Density-matrix bounds for HPP⁻ as the P1–P2 bond stretches, (10e, 8o)

The model geometry is Cs, with these bond lengths in Å: P1–P2 2.01; P2–H 1.50. Angle: H–P2–P1 108°. From there P1–P2 is set to r = 1.7, 2.01, 2.4, 2.9, 3.4 and 4 Å, the pieces moving rigidly. At each point H is the Coulomb Hamiltonian of 10 electrons in the 8 natural orbitals of a ¹A′ CASSCF/cc-pVDZ solution, with 11 inner orbitals (9 a′, 2 a″) kept full. This finite model is defined by its integrals in double precision, and its lower bounds say nothing about the continuum.

Orbitals at 2.01 Å (Cs labels; main atomic weights):
1 (a′): σ(P1–P2); P1 3s 65%, P1 3p 15%
2 (a′): mixed; P1 3p 57%, P2 3s 20%
3 (a′): σ(P1–P2, P2–H); P2 3p 46%, P1 3p 28%
4 (a′): σ(P1–P2, P2–H); P1 3p 37%, P2 3p 33%
5 (a″): π(P1–P2); P2 3p 58%, P1 3p 41%
6 (a″): π*(P1–P2); P1 3p 59%, P2 3p 41%
7 (a′): σ*(P2–H); H 1s 38%, P2 3p 38%
8 (a′): σ*(P1–P2); P2 3p 40%, P1 3p 38%

E(r) is H's lowest singlet eigenvalue, in millihartree (mEh) from −682.021 hartree. The correlation energy will mean its depth below the restricted Hartree–Fock solution of H that is reached from Φ, the closed-shell determinant of these orbitals with most weight in that state. How do the lower bounds hold up along this path, and do MP2 or coupled cluster fall below them?

Energy bounds are rounded outwards (lower ones down, upper ones up), and MP2, CCSD and CCSD(T) energies towards E. The bounds' gaps, and the percentages that follow, come from the printed numbers.

⟨H⟩ is linear in the one- and two-electron density matrices (the moments), so its minimum under conditions that every state obeys is a lower bound, here certified in interval arithmetic. The minimizing moments are called the optimum. With annihilators a, occupations n = a†a and their total N, ⟨B†B⟩ ≥ 0 for any linear combination B of monomials aa (D), a†a† (Q) or a†a (G). For aaa (T1) or a†aa (T2), the three-electron terms cancel in ⟨B†B + BB†⟩ ≥ 0. The moments are spin-invariant, and obey the sum rules ⟨X(N − 10)⟩ = ⟨XS_z⟩ = 0 for X = 1 or a†a.

Full CI gives the trial state Ψ (¹A′), which is numerically exact, so the gaps below are the lower bounds' own slack.
r | natural occupations | weight of Φ | correlation energy | E ≤
1.7 Å | 1.99 1.99 1.98 1.97 1.96 0.05 0.03 0.02 | 0.95 | 55.6 | 18.982
2.01 Å | 1.99 1.99 1.97 1.97 1.91 0.10 0.04 0.03 | 0.92 | 68.2 | −69.090
2.4 Å | 1.99 1.99 1.97 1.94 1.81 0.19 0.06 0.03 | 0.86 | 90.1 | −48.170
2.9 Å | 2.00 1.99 1.97 1.86 1.57 0.43 0.15 0.04 | 0.72 | 117 | 1.212
3.4 Å | 2.00 1.99 1.97 1.69 1.28 0.72 0.31 0.04 | 0.52 | 125 | 31.83
4 Å | 2.00 1.99 1.97 1.42 1.10 0.90 0.58 0.04 | 0.34 | 165 | 48.07

Lower bounds, with each gap as a share of the correlation energy:
r | DQ | DQG | DQG+T1 | DQG+T1+T2
1.7 Å | −212 (415%) | 10.99 (14%) | 14.56 (8.0%) | 18.755 (0.41%)
2.01 Å | −327 (378%) | −78.46 (14%) | −74.17 (7.4%) | −69.368 (0.41%)
2.4 Å | −309 (289%) | −58.93 (12%) | −54.63 (7.2%) | −48.792 (0.69%)
2.9 Å | −400 (343%) | −12.18 (11%) | −7.50 (7.4%) | −0.490 (1.5%)
3.4 Å | −477 (407%) | 17.57 (11%) | 22.09 (7.8%) | 28.13 (3.0%)
4 Å | −564 (371%) | 33.22 (9.0%) | 37.36 (6.5%) | 41.40 (4.0%)
mean seconds | 0.1 | 0.2 | 0.5 | 4.0

Next is the DQG optimum, uncertified. An eigenvalue is the least value of a condition's mean square over B with coefficients of norm 1 (– if above −10⁻⁵).
r | DQG gap | largest difference from Ψ's occupations | T1 eigenvalue | T2 eigenvalue | gap closed by T1
1.7 Å | 7.992 | 0.018 | −0.0059 | −0.0093 | 45%
2.01 Å | 9.37 | 0.034 | −0.0072 | −0.014 | 46%
2.4 Å | 10.76 | 0.030 | −0.0089 | −0.016 | 40%
2.9 Å | 13.392 | 0.031 | −0.018 | −0.034 | 35%
3.4 Å | 14.26 | 0.064 | −0.030 | −0.050 | 32%
4 Å | 14.85 | 0.099 | −0.042 | −0.069 | 28%

At 2.01 Å, Ψ has the leading weights |22222000⟩ 0.920, |22220200⟩ 0.033, |22211101⟩ 0.0060 (digits are occupations of that point's natural orbitals, in order). The DQG optimum violates T1, for example on orbitals 2 [mixed], 3, 4 [σ(P1–P2, P2–H)], 7 [σ*(P2–H)] and 8 [σ*(P1–P2)]. Take B₁ = a₈↑a₄↑a₂↑ and B₂ = a₇↑a₄↑a₃↑ (braces are anticommutators).
rounded mean of | Ψ | DQG
{B₁†, B₁} = n₂↑n₄↑n₈↑ + (1−n₂↑)(1−n₄↑)(1−n₈↑) = 1 − n₂↑ − n₄↑ − n₈↑ + n₂↑n₄↑ + n₂↑n₈↑ + n₄↑n₈↑ | 0.0069 | 0.0052
{B₂†, B₂} = n₃↑n₄↑n₇↑ + (1−n₃↑)(1−n₄↑)(1−n₇↑) | 0.0042 | 0.0015
{B₁†, B₂} = [n₄↑ + (1−n₄↑)]a†₂↑a†₈↑a₇↑a₃↑ = a†₂↑a†₈↑a₇↑a₃↑ | 0.0032 | 0.0052
In the last column the cross term's size exceeds the Cauchy–Schwarz limit √(0.0052×0.0015) = 0.0028. For B = B₁ − B₂, ⟨B†B + BB†⟩ = 0.0052 + 0.0015 − 2×0.0052 = −0.0037, against 0.0047 in Ψ. Alone, this 2×2 block gives E ≥ −78.31, closing 1.6% of the gap.

That optimum also violates T2, for example on orbitals 2 [mixed], 5 [π(P1–P2)], 6 [π*(P1–P2)] and 7 [σ*(P2–H)]. Take B₁ = a†₅↓a₇↑a₆↑ and B₂ = a†₇↓a₇↑a₂↑.
rounded mean of | Ψ | DQG
{B₁†, B₁} = (1−n₅↓)n₆↑n₇↑ + n₅↓(1−n₆↑)(1−n₇↑) = n₅↓ − n₅↓n₆↑ − n₅↓n₇↑ + n₆↑n₇↑ | 0.9287 | 0.9251
{B₂†, B₂} = n₂↑n₇↑(1−n₇↓) + (1−n₂↑)(1−n₇↑)n₇↓ | 0.0030 | 0.0002
{B₁†, B₂} = −[n₇↑ + (1−n₇↑)]a†₆↑a†₇↓a₅↓a₂↑ = −a†₆↑a†₇↓a₅↓a₂↑ | 0.0193 | 0.0387
In the last column the cross term's size exceeds the Cauchy–Schwarz limit √(0.9251×0.0002) = 0.0136. For B = B₁ − 16B₂, ⟨B†B + BB†⟩ = 0.9251 + 256×0.0002 − 32×0.0387 = −0.2621, against 1.0791 in Ψ. Alone, this 2×2 block gives E ≥ −78.40, closing 0.6% of the gap.

At 4 Å, where the DQG gap is largest in mEh, Ψ has the leading weights |22222000⟩ 0.341, |22220200⟩ 0.262, |22211110⟩ 0.179. The DQG optimum violates T2, for example on orbitals 4 [σ(P1–P2)], 5 [π(P1–P2)], 6 [π*(P1–P2)] and 7 [σ*(P1–P2)]. Take B₁ = a†₆↓a₇↑a₅↑ and B₂ = a†₇↓a₇↑a₄↑.
rounded mean of | Ψ | DQG
{B₁†, B₁} = n₅↑(1−n₆↓)n₇↑ + (1−n₅↑)n₆↓(1−n₇↑) = n₆↓ − n₅↑n₆↓ + n₅↑n₇↑ − n₆↓n₇↑ | 0.376 | 0.400
{B₂†, B₂} = n₄↑n₇↑(1−n₇↓) + (1−n₄↑)(1−n₇↑)n₇↓ | 0.123 | 0.049
{B₁†, B₂} = −[n₇↑ + (1−n₇↑)]a†₅↑a†₇↓a₆↓a₄↑ = −a†₅↑a†₇↓a₆↓a₄↑ | 0.208 | 0.162
In the last column the cross term's size exceeds the Cauchy–Schwarz limit √(0.400×0.049) = 0.140. For B = B₁ − 2B₂, ⟨B†B + BB†⟩ = 0.400 + 4×0.049 − 4×0.162 = −0.052, against 0.036 in Ψ. Alone, this 2×2 block gives E ≥ 33.32, closing 0.7% of the gap.

That optimum also violates T1, for example on orbitals 4 [σ(P1–P2)], 5 [π(P1–P2)], 6 [π*(P1–P2)] and 7 [σ*(P1–P2)]. Take B₁ = a₆↓a₆↑a₄↑ and B₂ = a₇↓a₆↑a₅↑.
rounded mean of | Ψ | DQG
{B₁†, B₁} = n₄↑n₆↑n₆↓ + (1−n₄↑)(1−n₆↑)(1−n₆↓) = 1 − n₄↑ − n₆↑ − n₆↓ + n₄↑n₆↑ + n₄↑n₆↓ + n₆↑n₆↓ | 0.375 | 0.403
{B₂†, B₂} = n₅↑n₆↑n₇↓ + (1−n₅↑)(1−n₆↑)(1−n₇↓) | 0.122 | 0.053
{B₁†, B₂} = [n₆↑ + (1−n₆↑)]a†₄↑a†₆↓a₇↓a₅↑ = a†₄↑a†₆↓a₇↓a₅↑ | −0.208 | −0.162
In the last column the cross term's size exceeds the Cauchy–Schwarz limit √(0.403×0.053) = 0.146. For B = B₁ + 2B₂, ⟨B†B + BB†⟩ = 0.403 + 4×0.053 − 4×0.162 = −0.033, against 0.031 in Ψ. Alone, this 2×2 block gives E ≥ 33.27, closing 0.3% of the gap.

MP2, CCSD (iterated from the CISD amplitudes) and CCSD(T) are floating-point values for the same H, on the restricted Hartree–Fock solution that Φ relaxes to. A value below a lower bound is marked with the first rung that shows it. A – means that the method was not run, the reference being too poor, or did not converge. Unmarked values lie above E.
r | HOMO–LUMO gap (hartree) | MP2 | CCSD | CCSD(T)
1.7 Å | 0.41 | 29.6 | 19.98 | 19.25
2.01 Å | 0.34 | −52.0 | −67.94 | −68.67
2.4 Å | 0.31 | −23.7 | −45.0 | −47.32
2.9 Å | 0.26 | 71.8 | 13.0 | −17.4 < DQG
3.4 Å | 0.28 | 124.5 | – | –
4 Å | 0.15 | 182.4 | – | –
CCSD(T) is below this H's exact energy at 2.9 Å, by at least −0.490 − (−17.4) = 16.91 mEh (14% of the correlation energy).

One point's lower bound and another's upper bound enclose E(4 Å) − E(2.01 Å), which the trial energies put at 117.16.
conditions | at least | at most | width over that
DQG | 33.22 − (−69.090) = 102.31 | 48.07 − (−78.46) = 126.53 | 21%
DQG+T1 | 37.36 − (−69.090) = 106.45 | 48.07 − (−74.17) = 122.24 | 13%
DQG+T1+T2 | 41.40 − (−69.090) = 110.49 | 48.07 − (−69.368) = 117.438 | 5.9%
DQG proves that 2.01 Å is the lowest of these points in this orbital space, whereas DQ cannot rule out 1.7 Å, 2.4 Å, 2.9 Å, 3.4 Å or 4 Å.